Moment hierarchy for the spin-1/2 XXZ model on the anisotropic honeycomb lattice, J = (1, 0.8), Δ = 3

Spins 1/2 with Pauli matrices X, Y, Z sit on the infinite anisotropic honeycomb lattice. Its 2D cell has two sites (A1, A2), and A2(−1,0) is A2 shifted by (−1,0) cells. Each cell's three bonds form two symmetry classes:
class 1, J₁ = 1: A1–A2, A1–A2(−1,0) (making chains)
class 2, J₂ = 0.8: A1–A2(0,−1) (making dimers)
H = Σ J (XᵢXⱼ + YᵢYⱼ + Δ ZᵢZⱼ) counts each bond once, with Δ = 3. Bound the ground-state energy per site, e.

Bounds and proved ranges are rounded outwards (lower ends down, upper ends up). Gaps and percentages come from the printed numbers.

Let t₁, t₂ be the means of ⟨XX + YY⟩ over each class and z₁, z₂ those of ⟨ZZ⟩ over each class. Then e = t₁ + 0.4 t₂ + 3z₁ + 1.2 z₂. Averaged over spin rotations about z, a bond has ⟨XX⟩ = ⟨YY⟩ = t/2. One bond splits into blocks with ZZ = −1 and 1, with levels −5, −1, 3 in class 1; −4, −0.8, 2.4 in class 2. Term by term, e ≥ −5 − (1/2) × 4 = −7.0000.

Any state bounds e from above. These repeat a unit along the given cell vectors, perhaps with commuting or disjoint gates on top, so that interval arithmetic can evaluate them on the infinite lattice.
optimized unit | repeated by | e ≤
two unentangled spins | (1,0) (0,1) | −4.2 + 10⁻⁶
two spins with 3 commuting gates exp(−iθSᶻSᶻ), one a bond, in local axes | (1,0) (0,1) | −4.4291
one 16-site cluster | (3,−1) (1,−3) | −4.3879
one 16-site cluster joined by four 4-site gates | (3,−1) (1,−3) | −4.4343

The matrix ⟨P†Q⟩ over any list of operators is positive semidefinite in every state. A ground state averaged over symmetries keeps its energy, so entries can be equated under translations and 4 point operations, and many vanish or coincide by spin symmetries and time reversal. Optimizing over the remaining entries, or moments, is a semidefinite program, whose dual certificate is verified in interval arithmetic. The list is centred on A1, with 1 included, and reach is the sum of an operator's sites' distances from the centre, in bonds. For example, with A1, A2, A2(0,−1), A2(−1,0) as sites 0 to 3, the matrix's real part includes
P \ Q | X₀ | X₁ | X₂ | iZ₀Y₂ | iZ₀Y₃
X₀ | 1 | (1/2)t₁ | (1/2)t₂ | (1/2)t₂ | (1/2)t₁
X₁ | (1/2)t₁ | 1 | ⟨X₁X₂⟩ | 0 | 0
X₂ | (1/2)t₂ | ⟨X₁X₂⟩ | 1 | −z₂ | 0
iZ₀Y₂ | (1/2)t₂ | 0 | −z₂ | 1 | ⟨X₁X₂⟩
iZ₀Y₃ | (1/2)t₁ | 0 | 0 | ⟨X₁X₂⟩ | 1

rung | operators added (how many) | moments | e ≥ | relative gap to −4.4343 | uncertified t₁, t₂, z₁, z₂ | seconds
1 | X, Y, Z to reach 1 (12); H's own bond strings to reach 1 (9) | 8 | −4.6520 | 4.9% | −0.66, −0.49, −0.91, −0.88 | <0.1
2 | X, Y, Z to reach 5 (138); H's own bond strings to reach 5 (63) | 279 | −4.6520 | 4.9% | −0.66, −0.49, −0.91, −0.88 | 0.1
3 | other Pauli strings on bonds to reach 5 (126) | 457 | −4.4824 | 1.1% | −0.43, −0.33, −0.94, −0.92 | 0.3
4 | products of spins two steps apart to reach 2 (81) | 899 | −4.4673 | 0.74% | −0.42, −0.31, −0.94, −0.92 | 0.7
5 | three-spin products to reach 2 (81) | 1385 | −4.4507 | 0.37% | −0.40, −0.29, −0.94, −0.92 | 2
6 | H's own bond strings to reach 11 (243); other Pauli strings on bonds to reach 9 (342); products of spins two steps apart to reach 6 (486); three-spin products to reach 5 (324) | 6967 | −4.4382 | 0.088% | −0.37, −0.26, −0.95, −0.93 | 120
Three-spin products live on connected triples.

Starting from rung 5's −4.4507, each group of operators is either dropped or extended by one shell, and the extensions' gains were used to choose rung 6:
operators | e ≥ if dropped | next reach (how many) | moments | e ≥ if extended
X, Y, Z | −4.4560 | 6 (192) | 1736 | −4.4506
H's own bond strings | −4.4520 | 7 (108) | 1669 | −4.4461
other Pauli strings on bonds | −4.4572 | 7 (216) | 1728 | −4.4485
products of spins two steps apart | −4.4520 | 4 (243) | 2322 | −4.4478
three-spin products | −4.4673 | 3 (243) | 1616 | −4.4453
Dropping three-spin products costs most, 0.0166 or 101% of that rung's gap. Of the extensions that were run, that of three-spin products gains most, 0.0054 or 33% of that rung's gap. Adding other Pauli strings on bonds gained 0.1696 at first, but only 0.0065 of that is lost by dropping them now.

Rung 6 raises the −7.0000 found by hand to −4.4382, with a separate certificate that isn't printed. So −4.4382 ≤ e ≤ −4.4343, which is 0.2343 to 0.2382 below the unentangled state's −4.2. Quantum Monte Carlo on 968 sites at temperature 1/10 gives an uncertified −4.4352 ± 0.0008. Minimizing and maximizing a mean under rung 5 and e ≤ −4.4343 bounds it too.
symmetry-averaged mean | rung 6, uncertified | best trial state | proved range
t₁ | −0.370 | −0.358 | −0.515 to −0.282
t₂ | −0.265 | −0.256 | −0.443 to −0.134
z₁ | −0.948 | −0.951 | not run
z₂ | −0.932 | −0.935 | −0.962 to −0.873
XX on A1–A1(1,0) (2 steps) | 0.018 | not run | 0.003 to 0.044
XX on A1–A1(0,1) (2 steps) | 0.013 | not run | 0.000 to 0.036
XX on A1–A2(1,−1) (3 steps) | −0.008 | not run | −0.071 to 0.050
XX on A1–A2(−1,1) (3 steps) | −0.007 | not run | not run
XX on A1–A1(1,1) (4 steps) | 0.002 | not run | not run

At other values of Δ, rung 5 and a state with commuting gates, its repeating unit and angles chosen afresh for each row, give these bounds, beside the rung's uncertified means:
Δ | e ≥ | e ≤ | relative gap | t₁ | t₂ | z₁ | z₂ | XX on A1–A1(1,0)
0 | −1.6370 | −1.5643 | 4.6% | −1.20 | −1.09 | −0.30 | −0.22 | 0.45
1 | −2.1584 | −1.9485 | 11% | −1.09 | −0.87 | −0.55 | −0.43 | 0.26
2 | −3.1823 | −3.1286 | 1.7% | −0.60 | −0.44 | −0.87 | −0.83 | 0.05
4 | −5.7854 | −5.7748 | 0.18% | −0.29 | −0.21 | −0.97 | −0.96 | 0.01
5 | −7.1470 | −7.1409 | 0.085% | −0.23 | −0.17 | −0.98 | −0.97 | 0.01
7 | −9.9039 | −9.9014 | 0.025% | −0.16 | −0.12 | −0.99 | −0.99 | 0.004